A bulk donor with Rashba coupling, in a Zeeman field

In effective atomic units, H = ½p² + 1.5(σ_xp_y − σ_yp_x) − σ_z − 1/r, with Pauli matrices σ. Enclose E, the lowest level with J_z = L_z + σ_z/2 = −1/2 and odd parity in z, in the 3D continuum.

Bounds, including intermediate ones, are rounded outwards (lower ones down, upper ones up). Gaps and percentages come from the printed numbers.

Without the attraction, H₀ has the lowest band ½p² − √((1.5p_y)² + (1.5p_x)² + 1²). At its minimum the spin makes an angle with the field whose cosine is 4/9, and the energy is E₀ = −1.5²/2 − 1²/4.5 = −97/72.

Absorbing the coupling into a matrix gauge field costs at most (2.25 + 2.25)/2, so the diamagnetic inequality in z > 0 gives E ≥ −0.125 − 2.25 − 1 = −3.375. Giving 0.13p² to the attraction puts its lowest level in this sector, n = 2, at −0.125/0.26. Then the band of H₀ − 0.13p² starts at −1.5²/1.48 − 0.74·1²/4.5 ≥ −1.6848. Together, E ≥ −2.1656. From above, the trial function r e^(−λr) with nℓ, m, spin = 2p, 0, ↓ has ⟨H⟩ = 0.5λ² − 0.5λ + 1, and λ = 0.5 gives E ≤ 0.875.

To prove E ≥ ε, show that H − ε has no negative eigenvalue. For a share t of the kinetic energy, write H − ε = [t(p² + λ²)/2 − 1/r] + W. The bracket is diagonal in the Sturmians, which are Coulomb functions with the common exponent λ and ⟨1/r⟩ = 1. Its entries are tλn − 1, with n = radial nodes + ℓ + 1, so only the first few are negative. If W ≥ 0, then W ≥ WP(PWP)⁻¹PW for any projector P (Aronszajn), and with P on a few Sturmians that leaves a finite matrix. For one function φ, with w = ⟨s, Wφ⟩ on each Sturmian s, the determinant changes sign, so that one negative eigenvalue is lifted, if ⟨φ, Wφ⟩ + Σw²/(tλn − 1) < 0. Sturmians left out of a table have w = 0.

Take t = 0.2, λ = 1.8 and ε = −1.94. Then the band of H₀ − 0.1p² starts at −1.5²/1.6 − 0.8·1²/4.5 ≥ −1.58403. That is at least ε + tλ²/2 = −1.616, so W ≥ 0. For the single Sturmian φ with nℓ, m, spin = 2p, 0, ↓,
  Wφ = [2.88/r + 0.32 + 1.5(σ_xp_y − σ_yp_x) − σ_z]φ.
The table has each operator's element between s and φ at λ = 1. By scaling, w is their sum with the weights 0.32/1.8 ≈ 0.17778, 1.5 and −1/1.8 ≈ −0.55556, plus 2.88 for s = φ.
s (nℓ, m, spin) | overlap | σ_xp_y − σ_yp_x | σ_z | w | tλn − 1 | w²/(tλn − 1)
2p, 0, ↓ | 2 | 0 | −2 | 4.3467 | −0.28 | −67.478
3p, 0, ↓ | −1 | 0 | 1 | −0.73334 | 0.08 | 6.7223
3d, −1, ↑ | 0 | −√2 | 0 | −2.1213 | 0.08 | 56.249
The last column and ⟨φ, Wφ⟩ = 4.3467 add up to −0.16 < 0. That lifts the bracket's only negative entry, so E ≥ −1.94.

Now P takes all Sturmians with n ≤ N. The upper bound is Rayleigh–Ritz's in the same shells, with its own λ, and both are checked in interval arithmetic.
N | functions | λ | t | lower | upper | gap/binding | seconds, given λ
2 | 1 | 1.8 | 0.2 | −1.94 | 0.9 | 14 | 0.009
3 | 3 | 1.7 | 0.18 | −1.82 | −1.20 | 3.1 | 0.009
4 | 6 | 1.6 | 0.15 | −1.72 | −1.34 | 1.9 | 0.009
6 | 15 | 1.6 | 0.12 | −1.628 | −1.486 | 0.71 | 0.01
8 | 28 | 1.6 | 0.099 | −1.578 | −1.529 | 0.24 | 0.01
11 | 55 | 1.6 | 0.09 | −1.5543 | −1.5450 | 0.046 | 0.01
15 | 105 | 1.6 | 0.087 | −1.54864 | −1.54804 | 0.0030 | 0.02
21 | 210 | 1.6 | 0.087 | −1.5482815 | −1.5482747 | 3.4e-5 | 0.04
29 | 406 | 1.6 | 0.087 | −1.548277902 | −1.548277889 | 6.5e-8 | 0.2
The binding energy obeys 0.201055666 ≤ E₀ − E ≤ 0.201055680, and relative gaps use its lower end. The earlier lower bounds fall short of the best upper one by 909% (diamagnetic inequality), 307% (shared kinetic energy) and 195% (one-function projection).

Perturbation theory from −1/8 adds 1 at first order, and −2.25 (ℓ = 2) at second order. Its total, −1.375, is above the best upper bound by 86% of the binding energy.

Keeping only the lowest angular momenta, at N = 21 and the same λ, with t searched afresh:
max ℓ | its weight in ψ at N = 29 (uncertified) | lower | upper
1 | 0.0674 | −1.93 | 0.9
2 | 0.3279 | −1.82 | −1.21
3 | 0.1132 | −1.71 | −1.35
4 | 0.2426 | −1.68 | −1.450
5 | 0.0638 | −1.619 | −1.493

The best Ritz function's moments (uncertified), with the first trial's in brackets, are ⟨1/r⟩ ≈ 0.360 (0.250), ⟨r⟩ ≈ 3.43 (5.00), ⟨σ_xp_y − σ_yp_x⟩ ≈ −1.24 (0) and ⟨σ_z⟩ ≈ 0.441 (−1.00).

Varying the Zeeman field:
Zeeman field | E₀ | binding at least | at most
0 | −1.125 | 0.20636 | 0.20637
0.5 | −85/72 | 0.20270 | 0.20271
1 | −97/72 | 0.20105 | 0.20106
2 | −145/72 | 0.18071 | 0.18073
4 | −4 | 0.08575 | 0.08576

The sector's lowest level of H + gσ_z is concave in g, and its slope is the mean ⟨σ_z⟩. So the chords between lower bounds at ±g and E ≤ −1.548277889 enclose that mean.
g | lower at g | lower at −g | mean ≥ | ≤
0.3 | −1.435823851 | −1.700250868 | 0.37 | 0.51
0.03 | −1.535234799 | −1.561716910 | 0.434 | 0.448
0.003 | −1.546955757 | −1.549604006 | 0.4407 | 0.4421